Slicing a valley into transverse oscillators

A particle in two dimensions has H = −∇² + V with V = x⁴ + 4x² + (y − x²/4)² (ħ²/2m = 1). E₀ is its lowest energy. Bound E₀ from below by solving for y at fixed x, and from above by a trial state.

Bounds are rounded outwards (lower ones down, upper ones up). Gaps and percentages come from the rounded numbers as printed.

At fixed x the y oscillator has energy at least 1. So E₀ is at least the lowest level of a particle on the line, for which now V = x⁴ + 4x² + 1. Its ground state is even, so work on x > 0. For real W(x), integrating ‖ψ′ + Wψ‖² by parts gives H = A†A + U, with A = d/dx + W and U = V + W′ − W² (W(0) = 0 leaves no boundary term). As A†A ≥ 0, E₀ ≥ inf U, and a number lies under U if the difference can be written with no negative term.

With W = ax, U = x⁴ + (4 − a²)x² + a + 1, and inf U is largest near a = 2.12. For W = 13x/6,
  W′ = 13/6 and W² = 169x²/36
  U = x⁴ − 25x²/36 + 19/6
  U − 877/288 = x⁴ − 25x²/36 + 35/288 = (x² − 25/72)² + 5/5184 ≥ 0
so E₀ ≥ 877/288 > 3.045.

With W = bx² + ax, U = (1 − b²)x⁴ − 2abx³ + (4 − a²)x² + 2bx + a + 1, and inf U is largest near a = 2.11 and b = 0.152. For W = 31x²/200 + 211x/100,
  W′ = 31x/100 + 211/100 and W² = 961x⁴/40000 + 6541x³/10000 + 44521x²/10000
  U = 39039x⁴/40000 − 6541x³/10000 − 4521x²/10000 + 31x/100 + 311/100
  U − 311/100 = x(x − 2/3)²(39039x/40000 + 124933/198750) + (1849/99375)x(x − 331/258)² ≥ 0
so E₀ ≥ 311/100 = 3.11.

Upper bound, in the plane. Under ψ², let x and y − κx²/4 be independent Gaussians with variances α and β, and means 0. The Gaussian has ⟨H⟩ = 1/(4α) + 1/(4β) + ακ²/(16β) + 3α² + 4α + β + 3α²(1 − κ)²/16, and α = 7/32, β = 1/2 and κ = 1/4 give E₀ ≤ 8/7 + 1/2 + 7/4096 + 1043/1024 + 1/2 + 1323/262144 < 3.169.

So 3.110 ≤ E₀ ≤ 3.169, a gap of 1.9% of the zero-point energy. Numerically (uncertified) E₀ ≈ 3.1635. On the same scale the lower bounds 3.045 and 3.110 miss it by 3.7% and 1.7%, and the upper by 0.17%. The problem on the line has its level near 3.1588, so slicing causes 8.8% of the best lower bound's miss.